Free energy of a mixed-spin Heisenberg cluster of seven sites

Quantum spins a, c, e of size 2 and b, d, f, g of size 1/2 have H = ΣJ S·S′ = a·b + a·f + b·c + c·d + c·g + d·e + e·f + e·g + 2 (a·c + a·e). With ħ and Boltzmann's constant 1, bound F = −T ln Z at T = 4.

Bounds are rounded outwards (lower ones down, upper ones up), and the gaps between them come from the printed numbers.

There are 5³ × 2⁴ = 2000 states. With X = S(S + 1) = 6 and 3/4, the means mₙ of Hⁿ over them are m₁ = 0, m₂ = ΣJ²XX′/3 = (8×(3/4)×6 + 2×4×6²)/3 = 108 and, with two triangles, abc and aef, m₃ = (2/3)ΣΠ(JX) − ΣJ³XX′/6 = (2/3)(2×54) − 612/6 = −30. Exact integer traces give the next ones as 573963/20, −206835/8, 836837769/80, −2951026953/160.

Adding angular momenta, b·(a + c) ≥ −5/2, 2 a·(c + e) ≥ −20, f·(a + e) ≥ −5/2, d·(c + e) ≥ −5/2 and g·(c + e) ≥ −5/2, so H ≥ −30. Parallel spins give the ceiling 24.

Z/2000 is the mean over the spectrum of φ(x) = exp(−(1/4)x), whose derivatives alternate in sign. A Gauss, Radau or Lobatto rule replaces the spectrum by a few weighted nodes with the same first K moments. It fixes none, one or both of those two ends as nodes, and the others are the roots of an orthogonal polynomial. By Hermite's remainder it overestimates Z if it has a node at −30, and otherwise underestimates it.
K = 2: Radau gives (3/28) φ(−30) + (25/28) φ(18/5) ≈ 193.72 + 0.36, so F ≥ −51.477.
   Radau gives (16/19) φ(−9/2) + (3/19) φ(24) ≈ 2.5939 + 0.0004, so F ≤ −34.216.
K = 3: Lobatto gives 0.053508 φ(−30) + 0.8441 φ(−103/102) + 0.1024 φ(24) ≈ 96.74 + 1.09 + 0.0003, so F ≥ −48.737.
   Gauss, from the roots of 18x² + 5x − 1944, gives 0.4933183 φ(−10.53212) + 0.5066817 φ(10.25434) ≈ 6.865 + 0.039, so F ≤ −38.132.
K = 4: Radau, from the roots of 94040x² − 541405x − 8113222, gives 0.022024 φ(−30) + 0.5998 φ(−6.846) + 0.3782 φ(12.60) ≈ 39.82 + 3.32 + 0.02, so F ≥ −45.464.
   Radau, from the roots of 28480x² + 234922x − 2054291, gives 0.33215 φ(−13.566) + 0.6167 φ(5.317) + 0.05111 φ(24) ≈ 9.868 + 0.163 + 0.0001, so F ≤ −39.626.
K = 5: Lobatto, from the roots of x² + 2.431x − 78.01, gives 0.012047 φ(−30) + 0.44081 φ(−10.131) + 0.5095 φ(7.700) + 0.03769 φ(24) ≈ 21.781 + 5.549 + 0.074 + 9×10⁻⁵, so F ≥ −43.647.
   Gauss, from the roots of x³ + 0.8600x² − 265.5x − 62.88, gives 0.19519 φ(−16.613) + 0.5932 φ(−0.2367) + 0.2116 φ(15.99) ≈ 12.422 + 0.629 + 0.004, so F ≤ −40.680.
K = 6: Radau, from the roots of x³ − 6.2264428x² − 224.68665x + 548.49631, gives 0.0060818 φ(−30) + 0.2858697 φ(−13.47264) + 0.5499 φ(2.346) + 0.1581 φ(17.35) ≈ 10.9962 + 8.2974 + 0.3059 + 0.0021, so F ≥ −42.307.
   Radau, from the roots of x³ + 10.8352x² − 183.203x − 782.403, gives 0.13019 φ(−18.463) + 0.5156 φ(−3.731) + 0.3302 φ(11.36) + 0.02404 φ(24) ≈ 13.157 + 1.310 + 0.019 + 6×10⁻⁵, so F ≤ −41.096.

Twenty traces took 2 s. Gaps are relative to −T ln 2000 − F, which is 11.0 at the last row's midpoint, and some odd K are skipped.
K | F ≥ | F ≤ | gap
6 | −42.307 | −41.096 | 11%
7 | −41.761 | −41.307 | 4.1%
8 | −41.540 | −41.389 | 1.4%
9 | −41.461 | −41.417 | 0.40%
10 | −41.440 | −41.427 | 0.12%
12 | −41.43119 | −41.43046 | 0.0066%
14 | −41.430668 | −41.430638 | 0.00027%
15 | −41.4306476 | −41.4306430 | 4.2×10⁻⁵%
For the lower bound at K = 6, the bond-by-bond floor −36 gives −43.215, and the floor −25.74 from a certified diagonalization gives −41.848.

The susceptibility has χT = tr M²e^(−H/T)/Z, with M = ΣSᶻ. The same rules bound that trace, on the spectrum weighted by M², and it is divided by the opposite bound on Z. The mean of M² over all states is ΣX/3 = 7, that of M²H is (2/9)ΣJXX′ = 40, and higher powers of H give 1895/2, 219551/20, 2774513/10, 80460387/20. With K = 12:
T | F ≥ | F ≤ | χT ≥ | χT ≤
16 | −124.947 | −124.946 | 4.917 | 4.918
8 | −67.176 | −67.175 | 3.645 | 3.646
4 | −41.432 | −41.430 | 2.471 | 2.473
2 | −31.48 | −31.34 | 1.51 | 1.80
1 | −29.41 | −27.54 | 0.13 | 12.54